Rydberg blockade on an 8×4 array, at detuning Δ = 3

32 atoms sit on a square grid of spacing 1:
  1  2  3  4
  5  6  7  8
  9 10 11 12
 13 14 15 16
 17 18 19 20
 21 22 23 24
 25 26 27 28
 29 30 31 32
A radius of 1.2 blockades 52 pairs. No such pair may be doubly excited. In units of half the Rabi frequency, H = −Σ σˣᵢ − Δk on the allowed configurations, where k counts excited atoms and Δ = 3. Bound the lowest energy E₀.

Bounds, including those on Hψ/ψ, ⟨k⟩ and the cliques' levels, are rounded outwards (lower ones down, upper ones up). Widths come from the printed bounds.

Keeping the blockade only inside the cliques {1,2}, {3,7}, {4,8}, {5,9}, {6,10}, {11,15}, {12,16}, {13,14}, {17,18}, {19,20}, {21,25}, {22,23}, {24,28}, {26,27}, {29,30}, {31,32} enlarges the space, which can only lower the energy. Each clique is then a superatom whose drive grows as √size, with lowest level −(3 + √(9 + 4×2))/2 > −3.562, so E₀ ≥ −16×3.562 = −56.992. Keeping it inside the larger parts {1…16} and {17…32}, with 1234 and 1234 states, certified diagonalization gives E₀ ≥ −26.427 − 26.427 = −52.854.

Off-diagonal elements are ≤ 0, so E₀ ≥ min Hψ/ψ for any ψ > 0 (Barta). The N(k) configurations with k excitations leave at most F(k) atoms free to be excited. Take ψ = 1.78ᵏ. Then Hψ/ψ (last column) is lowest for an excited set that leaves the most free:
k | N | F | −k/1.78 − 3k − 1.78F ≥
0 | 1 | 32 | −56.96
1 | 32 | 29 | −55.19
2 | 444 | 26 | −53.41
3 | 3524 | 24 | −53.41
4 | 17,791 | 22 | −53.41
5 | 60,168 | 20 | −53.41
6 | 140,050 | 18 | −53.42
7 | 227,456 | 16 | −53.42
8 | 259,289 | 14 | −53.42
9 | 207,792 | 12 | −53.42
10 | 117,030 | 10 | −53.42
11 | 46,332 | 8 | −53.42
12 | 12,950 | 6 | −53.43
13 | 2584 | 4 | −53.43
14 | 370 | 3 | −55.21
15 | 36 | 1 | −55.21
16 | 2 | 0 | −56.99
So this ψ gives E₀ ≥ −56.99. From above, ψ = 4.6ᵏ weights the rows by N×21.16ᵏ, mostly k = 12 (1.3%), k = 13 (5.6%), k = 14 (16.9%), k = 15 (34.9%) and k = 16 (41.0%). The unrounded weights give ⟨k⟩ ≥ 15.0786, so E₀ ≤ −(3 + 2/4.6)⟨k⟩ ≤ −51.79.

Now let ψ be any function of k. Barta gives E₀ ≥ −54.5 if every ratio r(k) = ψ(k+1)/ψ(k) has F(k)r(k) ≤ 54.5 − 3k − k/r(k−1). Rounding each down:
  r(0) = 54.5/32 → 1.703
  r(1) = (54.5 − 3 − 1/1.703)/29 → 1.755
  r(2) = (54.5 − 6 − 2/1.755)/26 → 1.821
  r(3) = (54.5 − 9 − 3/1.821)/24 → 1.827
  then 1.832, 1.838, 1.846, 1.856, 1.87, 1.89, 1.92, 1.971, 2.068, 2.303, 2.14, 2.49
and finally 54.5 − 48 − 16/2.49 ≈ 0.074 ≥ 0. This is a tridiagonal eigenproblem with squared off-diagonals (k+1)F(k) = 32, 58, 78, 96, 110, 120, 126, 128, 126, 120, 110, 96, 78, 56, 45, 16. Rayleigh's upper bound replaces F(k) by its mean (k+1)N(k+1)/N(k), giving 32, 55.5, 71.4, 80.8, 84.5, 83.8, 79.6, 73.0, 64.9, 56.3, 47.9, 40.2, 33.7, 28.1, 21.9, 14.2.

Barta's and Rayleigh's bounds, each optimized separately, with parameters counted after symmetry and widths relative to the 3.81 that driving provably gains below −48:
  ψ(k), from the two tridiagonal eigenvalues (16 parameters): [−54.50, −51.81], 71%
The larger parts do better from below, and narrow that to [−52.854, −51.81], 27%.

Elsewhere ψ(k) gives [−6.93, −6.60] at Δ = −4, [−21.22, −17.00] at Δ = 0, [−41.28, −37.01] at Δ = 2 and [−320.82, −320.70] at Δ = 20. For large Δ the ends approach −16Δ − 16/Δ and −16Δ − 14.2/Δ.